Temple's bound with a proved gap for a 12-site piece of the triangular lattice in the Hubbard model

The sites, with one orbital each, lie on a triangular grid:

       1
     2   3   4   5
           6       7
 8   9  10  11  12

The 15 nearest-neighbour bonds are 1–2–3–4–5, 8–9–10–11–12, 1–3, 3–6, 4–6, 5–7, 6–10, 6–11 and 7–12. The Hamiltonian is H = −t Σ hᵢⱼ + U Σ nᵢ↑nᵢ↓, where hᵢⱼ = Σσ (c†ᵢσ cⱼσ + h.c.) hops along a bond. Here t = 1 and U = 2, so energies are in units of t.

With six electrons and total spin 1, this finite lattice model has 23,166 multiplets, with energies E₀ ≤ E₁ ≤ …. We bound E₀ from both sides, using only products of the Hamiltonian with vectors.

Bounds are rounded outwards: lower ones (including Temple's ρ) down, and upper ones (the mean energies) up. Differences and percentages come from the printed numbers.

Temple's inequality says that a state with mean energy m and variance σ² gives E₀ ≥ m − σ²/(ρ − m), provided that m < ρ ≤ E₁. It follows from ⟨(H − E₀)(H − ρ)⟩ ≥ 0. A Ritz value for E₁ is an upper bound, so it can't serve as ρ. But the repulsion is positive, so no level Eⱼ falls as U grows, and at U = 0 all are known. The one-electron levels are −2.9574, −2, −1.5390, −1 (twice), 0.1790, 0.7905, 1 (twice), 1.6988, 1.8282 and 2. Listing their occupations from the lowest up, the free triplets begin:

level | occupations | energy
E₀–E₁ | 2211, 22101 | −12.4538
E₂–E₃ | 2121, 21201 | −11.9928
E₄ | 22011 | −11.9148
E₅–E₉ | 21111, 2112, 21102 | −11.4538
E₁₀ | 221001 | −11.2748
E₁₁–E₁₂ | 1221, 12201 | −11.0354

The free E₁ gives ρ = −12.454, but at U = 2 the best trial state has m = −11.438327, which is above it. So start from E₁₁ ≥ −11.036 and raise U in steps, with the start and the steps planned from the numerical low spectrum up to the final U. Eⱼ ≥ x means that at most j levels lie below x, so finding i of them in a window under x leaves at most j − i below the window, there and at all larger U. Residuals verify each value to 10⁻⁴ (0.6 s in all, without the planning).

U | known | eigenvalues found below that | conclusion
0.35 | E₁₁ ≥ −11.036 | −11.0439 | E₁₀ ≥ −11.044
0.55 | E₁₀ ≥ −11.044 | −11.0551, −11.0819, −11.0878, −11.1292, −11.1545 | E₅ ≥ −11.155
1.15 | E₅ ≥ −11.155 | −11.1772 | E₄ ≥ −11.178
1.35 | E₄ ≥ −11.178 | −11.2032, −11.2299 | E₂ ≥ −11.230
2 | E₂ ≥ −11.230 | −11.3343 | E₁ ≥ −11.335

So ρ = −11.335 is valid at U = 2, whereas such a chain from E₅ or E₁₀ is estimated to end near −11.52 or −11.42. The trial states are Lanczos vectors grown from the best combination of the two lowest free triplets, which has Σ⟨nᵢ↑nᵢ↓⟩ = 0.641, and so m ≈ −12.4538 + 2×0.641. The tridiagonal matrix begins with −11.17, −3.95, −3.25, −0.60, −2.64 on its diagonal and 1.28, 2.44, 5.08, 4.62 beside it. Lehmann's bound is Temple's for the vector of the same Krylov space that makes it highest. Widths are shares of the 0.267 that m gains in all.

Lanczos steps | m ≥ E₀ | σ² | ρ − m | Temple | width | Lehmann | width
0 | −11.171 | 1.65 | −0.164 | no bound | – | no bound | –
1 | −11.3932 | 0.172 | 0.0582 | −14.35 | 1107% | −14.15 | 1033%
2 | −11.416 | 0.0802 | 0.081 | −12.41 | 372% | −12.09 | 252%
3 | −11.427 | 0.0313 | 0.092 | −11.77 | 128% | −11.65 | 84%
4 | −11.4325 | 0.0156 | 0.0975 | −11.60 | 63% | −11.523 | 34%
6 | −11.436 | 0.00473 | 0.101 | −11.483 | 18% | −11.459 | 8.6%
8 | −11.4374 | 0.00192 | 0.1024 | −11.457 | 7.3% | −11.4447 | 2.7%
10 | −11.4378 | 0.000617 | 0.1028 | −11.4439 | 2.3% | −11.4404 | 0.97%
12 | −11.4380 | 0.000356 | 0.1030 | −11.4415 | 1.3% | −11.4391 | 0.41%
15 | −11.43813 | 0.000164 | 0.10313 | −11.4398 | 0.63% | −11.43851 | 0.14%
20 | −11.438245 | 0.000167 | 0.103245 | −11.4399 | 0.62% | −11.438338 | 0.035%
25 | −11.438317 | 0.000033 | 0.103317 | −11.43864 | 0.12% | −11.438330 | 0.0049%
30 | −11.438327 | 0.0000020 | 0.103327 | −11.438347 | 0.0075% | −11.438329 | 0.00075%

Taking E₀ ≈ −11.438327, after four steps the upper bound is off by 0.0058 and Temple's by 0.16. The inequality allows the admixed states to sit at ρ, 0.103 above E₀, while their typical excitation energy σ²/(m − E₀) is 0.0156/0.0058 ≈ 2.7. Temple's last bound is −11.438347, and Lehmann's best gives −11.438329 ≤ E₀ ≤ −11.438327. This triplet is nondegenerate, with the next at least 0.103327 higher.